Contact forces on a line: energy bounds for ABC with masses 6 : 6 : 1

Particles on a continuous line, at zero total momentum, have H = Σpᵢ²/2mᵢ − Σgᵢⱼ δ(xᵢ − xⱼ), with ħ = 1, masses m_A = 6, m_B = 6 and m_C = 1, and couplings g_AC = 1, g_BC = 1 and g_AB = 1, 2 or 5. Bound the bottom E of the spectrum of ABC, and test its stability.

Bounds given as decimals are rounded outwards (lower ones down, upper ones up), and decimal values of ε down. Percentages come from the printed numbers.

Pairs. If the kinetic energy is shared out as Σaᵢⱼpᵢⱼ², with pᵢⱼ conjugate to xᵢ − xⱼ, each attractive pair contributes at least −g²/4a. With μ the reduced mass, the naive a = 1/(4μ) drops the pairs' overall motion, and Hall and Post's a = (mᵢ + mⱼ)/(2μΣm) does not. Their optimized version also mixes spectators' momenta into each pᵢⱼ (particles are numbered alphabetically). Percentages are gaps to the best upper bound, relative to its size.
For g_AB = 1, the attractive pairs AB, AC and BC get a = (1/12, 7/24, 7/24) and E ≥ −3 − 6/7 − 6/7 = −33/7 (58%), or a = (2/13, 49/156, 49/156) and E ≥ −13/8 − 39/49 − 39/49 ≥ −3.217 (7.8%). With p₁₂ = (p₁ − p₂)/2, p₁₃ = (p₁ − p₃)/2 + (3/8)p₂ and p₂₃ = (p₂ − p₃)/2 + (3/8)p₁, the shares can be a = (0.15703, 0.30814, 0.30814), rounded down, and E ≥ −3.215 (7.8%).
For g_AB = 2, the attractive pairs AB, AC and BC get a = (1/12, 7/24, 7/24) and E ≥ −12 − 6/7 − 6/7 = −96/7 (80%), or a = (2/13, 49/156, 49/156) and E ≥ −13/2 − 39/49 − 39/49 = −793/98 (6.2%). With p₁₂ = (p₁ − p₂)/2, p₁₃ = (p₁ − p₃)/2 + (11/24)p₂ and p₂₃ = (p₂ − p₃)/2 + (11/24)p₁, the shares can be a = (0.16568, 0.28248, 0.28248), rounded down, and E ≥ −7.806 (2.5%).
For g_AB = 5, the attractive pairs AB, AC and BC get a = (1/12, 7/24, 7/24) and E ≥ −75 − 6/7 − 6/7 = −537/7 (96%), or a = (2/13, 49/156, 49/156) and E ≥ −325/8 − 39/49 − 39/49 ≥ −42.22 (7.6%). With p₁₂ = (p₁ − p₂)/2, p₁₃ = (p₁ − p₃)/2 + (33/67)p₂ and p₂₃ = (p₂ − p₃)/2 + (33/67)p₁, the shares can be a = (0.1666, 0.2728, 0.2728), rounded down, and E ≥ −39.35 (0.28%).

Orderings. Cut space into the orderings of the particles, and split each contact's g into shares y and y′ for the two orderings that meet there. In one ordering, give the particles numbers u that step up by y from left to right. Completing the squares |∂ᵢΨ + 2mᵢuᵢΨ|², with Σmu shifted to 0, absorbs those shares and leaves the energy ε = −2[Σmu² − (Σmu)²/Σm], so E ≥ min ε. One choice is y = g/2. Another is Barta's, 2mᵢuᵢ = −∂ᵢ ln ψ for ψ = exp(−Σκᵢⱼ|xᵢ − xⱼ|) with κ = μg, and then ε is ψ's local energy. Mirror images are counted together.
For g_AB = 1, κ = 3 (AB), 6/7 (AC) and 6/7 (BC).
ordering | ε for y = g/2 | 2mu from ψ | its ε
ABC | −33/13 | −27/7, 15/7, 12/7 | −303/98
ACB | −6 | −27/7, 0, 27/7 | −243/98
BAC | −33/13 | −27/7, 15/7, 12/7 | −303/98
Halving is limited by ACB, where u = (0, 1/2, 1) and E ≥ −2[25/4 − (13/2)²/13] = −6 (101%). Barta's choice is limited by ABC, and gives E ≥ −303/98 (3.6%).
For g_AB = 2, κ = 6 (AB), 6/7 (AC) and 6/7 (BC).
ordering | ε for y = g/2 | 2mu from ψ | its ε
ABC | −102/13 | −48/7, 36/7, 12/7 | −372/49
ACB | −6 | −48/7, 0, 48/7 | −384/49
BAC | −102/13 | −48/7, 36/7, 12/7 | −372/49
Halving is limited by ABC, where u = (0, 1, 3/2) and E ≥ −2[33/4 − (15/2)²/13] = −102/13 (3.0%). Barta's choice is limited by ACB, and gives E ≥ −384/49 (2.9%).
For g_AB = 5, κ = 15 (AB), 6/7 (AC) and 6/7 (BC).
ordering | ε for y = g/2 | 2mu from ψ | its ε
ABC | −561/13 | −111/7, 99/7, 12/7 | −3831/98
ACB | −6 | −111/7, 0, 111/7 | −4107/98
BAC | −561/13 | −111/7, 99/7, 12/7 | −3831/98
Halving is limited by ABC, where u = (0, 5/2, 3) and E ≥ −2[93/2 − 18²/13] = −561/13 (10%). Barta's choice is limited by ACB, and gives E ≥ −4107/98 (6.8%).

Best shares. Maximizing min ε, with y + y′ ≥ g at each contact, is a convex problem, whose solution is rounded here. The last column compares its multipliers with the orderings' probabilities in the best one-term trial state shown below, each rounded so that they add up to 1. For g_AB = 1:
ordering | y | ε | probability
ABC | 0.5, 0.647 | −2.986 | 0.418 / 0.411
ACB | 0.353, 0.353 | −2.991 | 0.164 / 0.179
BAC | 0.5, 0.647 | −2.986 | 0.418 / 0.410
So E ≥ −2.991, and with six decimals in y, E ≥ −2.9863 (0.097%, 0.04 s).
For g_AB = 2:
ordering | y | ε | probability
ABC | 1, 0.437 | −7.621 | 0.443 / 0.445
ACB | 0.563, 0.563 | −7.608 | 0.114 / 0.111
BAC | 1, 0.437 | −7.621 | 0.443 / 0.444
So E ≥ −7.621, and with six decimals in y, E ≥ −7.61933 (0.0020%, 0.01 s).
For g_AB = 5:
ordering | y | ε | probability
ABC | 2.5, −0.279 | −39.25 | 0.473 / 0.475
ACB | 1.279, 1.279 | −39.27 | 0.055 / 0.051
BAC | 2.5, −0.279 | −39.25 | 0.472 / 0.474
So E ≥ −39.27, and with six decimals in y, E ≥ −39.2418 (0.0056%, 0.01 s).

Upper bounds. The state exp(−Σ c × gap between neighbours) is continuous if each rate c depends only on the two groups that the gap separates, and an ordering then has weight Π1/c, as does its mirror image.
For g_AB = 1, ψ has c = 27/7 (A|BC), 27/7 (B|AC) and 12/7 (C|AB), and the weighted mean of its ε gives E ≤ −2.980. Rates (3.9, 3.9, 1.7) give −2.9817, and a sum of six such terms gives −2.9834 (0.5 s).
For g_AB = 2, ψ has c = 48/7 (A|BC), 48/7 (B|AC) and 12/7 (C|AB), and the weighted mean of its ε gives E ≤ −160/21. A sum of six such terms gives −7.61918 (0.1 s).
For g_AB = 5, ψ has c = 111/7 (A|BC), 111/7 (B|AC) and 12/7 (C|AB), and the weighted mean of its ε gives E ≤ −39.23. A sum of six such terms gives −39.2396 (0.3 s).

Result. The same method bounds the fragments, whose energies are the break-up thresholds. For g_AB = 1, −2.9863 ≤ E ≤ −2.9834. The thresholds obey E(AB) ≥ −3/2, E(AC) ≥ −3/7 and E(BC) ≥ −3/7, so ABC is stable by at least 1.4. For g_AB = 2, −7.61933 ≤ E ≤ −7.61918. The thresholds obey E(AB) ≥ −6, E(AC) ≥ −3/7 and E(BC) ≥ −3/7, so ABC is stable by at least 1.6. For g_AB = 5, −39.2418 ≤ E ≤ −39.2396. The thresholds obey E(AB) ≥ −75/2, E(AC) ≥ −3/7 and E(BC) ≥ −3/7, so ABC is stable by at least 1.7.